Model of an ion on its first red and second blue sidebands with a Stark term and a Kerr term: which of two sectors lies lower

A doublet (σz = ±1, σ₊ = σ₋† = |↑⟩⟨↓|) couples to an untruncated oscillator a. In units of a's quantum,
H = a†a + 0.5σz − 0.5σz a†a + 0.02a†²a² + 0.6(aσ₊ + a†σ₋) + 0.1(a†²σ₊ + a²σ₋).
E₁ is the lowest energy among the states that H connects to |0,↓⟩ (no quanta), and E₂ the same for |0,↑⟩. Enclose E₂ − E₁.

Bounds, which may include a small safety margin, are rounded outwards (lower ones down, upper ones up), and pivots are rounded down. Gaps come from the printed numbers.

First sector. aσ₊ annihilates |0,↓⟩, and a†²σ₊ and a†σ₋ alternately generate |0,↓⟩, |2,↑⟩, |3,↓⟩, |5,↑⟩, |6,↓⟩, …. In this chain d(n) = ⟨n|H|n⟩ and β(n) = ⟨n−1|H|n⟩², counting sites from 0.
|3j,↓⟩: d(2j) = 3j − 0.5 + 0.5(3j) + 0.02(3j)(3j−1) = 0.18j² + 4.44j − 0.5, β(2j) = 0.36(3j).
|3j+2,↑⟩: d(2j+1) = (3j+2) + 0.5 − 0.5(3j+2) + 0.02(3j+2)(3j+1) = 0.18j² + 1.68j + 1.54, β(2j+1) = 0.01(3j+2)(3j+1).
Thus d = −0.5, 1.54, 4.12, 3.4, 9.1, 5.62, 14.44, 8.2, … and β = 0, 0.02, 1.08, 0.2, 2.16, 0.56, 3.24, 1.1, ….

Second sector. a²σ₋ annihilates |0,↑⟩, and a†σ₋ and a†²σ₊ alternately generate |0,↑⟩, |1,↓⟩, |3,↑⟩, |4,↓⟩, |6,↑⟩, ….
|3j,↑⟩: d(2j) = 3j + 0.5 − 0.5(3j) + 0.02(3j)(3j−1) = 0.18j² + 1.44j + 0.5, β(2j) = 0.01(3j)(3j−1).
|3j+1,↓⟩: d(2j+1) = (3j+1) − 0.5 + 0.5(3j+1) + 0.02(3j+1)(3j) = 0.18j² + 4.56j + 1, β(2j+1) = 0.36(3j+1).
Thus d = 0.5, 1, 2.12, 5.74, 4.1, 10.84, 6.44, 16.3, … and β = 0, 0.36, 0.06, 1.44, 0.3, 2.52, 0.72, 3.6, ….

In the first sector, ψ = (50, −4, 1) has Σψ² = 2517 and Σdψ² = −1250 + 24.64 + 4.12 = −1221.24, and the links subtract 2(200√0.02 + 4√1.08) ≥ 64.8, so ⟨H⟩ ≤ (−1221.24 − 64.8)/2517 ≤ −0.51. For any weight q > 0, a link can lower the energy by at most qψ(n)² + (β/q)ψ(n−1)², by a completed square. So H ≥ diag R, with R(n) = d(n) − q(n) − β(n+1)/q(n+1) and q(0) = 0. In the second sector, q(2j) = 0.5(3j) and q(2j+1) = 1.25(3j+1) give
R(2j) = 0.18j² + 1.44j + 0.5 − 0.5(3j) − 0.288 = 0.18j² − 0.06j + 0.212,
R(2j+1) = 0.18j² + 4.56j + 1 − 1.25(3j+1) − 0.02(3j+2) = 0.18j² + 0.75j − 0.29.
Beyond site 3, R(n) ≥ R(4) = 0.812 ≥ x = 0.088, so there the pivots of H − x, eliminated inwards by p(n) = d(n) − x − β(n+1)/p(n+1), are at least q(n). From q(4) = 3, rounding down:
p(3): 5.652 − 0.3/3 → 5.552
p(2): 2.032 − 1.44/5.552 → 1.772
p(1): 0.912 − 0.06/1.772 → 0.878
p(0): 0.412 − 0.36/0.878 → 0.001
All are positive, so E₂ ≥ 0.088 > −0.51 ≥ E₁.

Conversely, for E₂, ψ = (50, −34, 5, −1) has Σψ² = 3682 and Σdψ² = 1250 + 1156 + 53 + 5.74 = 2464.74, and the links subtract 2(1700√0.36 + 170√0.06 + 5√1.44) ≥ 2135.2, so ⟨H⟩ ≤ (2464.74 − 2135.2)/3682 ≤ 0.09. For E₁, q(2j) = 1.5(3j) and q(2j+1) = 0.625(3j+2) give
R(2j) = 0.18j² + 4.44j − 0.5 − 1.5(3j) − 0.016(3j+1) = 0.18j² − 0.108j − 0.516,
R(2j+1) = 0.18j² + 1.68j + 1.54 − 0.625(3j+2) − 0.24 = 0.18j² − 0.195j + 0.05.
Beyond site 3, R(n) ≥ R(4) = −0.012 ≥ x = −0.513, and from q(4) = 9:
p(3): 3.913 − 2.16/9 → 3.673
p(2): 4.633 − 0.2/3.673 → 4.578
p(1): 2.053 − 1.08/4.578 → 1.817
p(0): 0.013 − 0.02/1.817 → 0.001
Hence 0.598 ≤ E₂ − E₁ ≤ 0.09 + 0.513 = 0.603.

With more digits, and the two gaps' sum relative to the splitting of about 0.600:
last site kept | E₁ | E₂ | both gaps/splitting | decided | time
1 | [−0.5111, −0.5097] | [0.087, 0.101] | 0.026 | yes | 7 ms
2 | [−0.511023, −0.511002] | [0.0892, 0.0908] | 0.0027 | yes | 7 ms
3 | [−0.5110191, −0.5110180] | [0.089386, 0.089415] | 5.0e-5 | yes | 9 ms
So 0.600404 ≤ E₂ − E₁ ≤ 0.600435 from the last row, against 1 without the coupling. The last row's upper states have ⟨a†a⟩ ≈ 0.0130 and ⟨σz⟩ ≈ −0.988, against ⟨a†a⟩ ≈ 0.336 and ⟨σz⟩ ≈ 0.366 (uncertified).

With the couplings scaled by λ:
λ | E₂ − E₁
0.25 | [0.958, 0.959]
0.5 | [0.860, 0.861]
0.75 | [0.736, 0.737]
1 | [0.600, 0.601]
1.25 | [0.459, 0.460]
1.5 | [0.316, 0.317]
2 | [0.0360, 0.0361]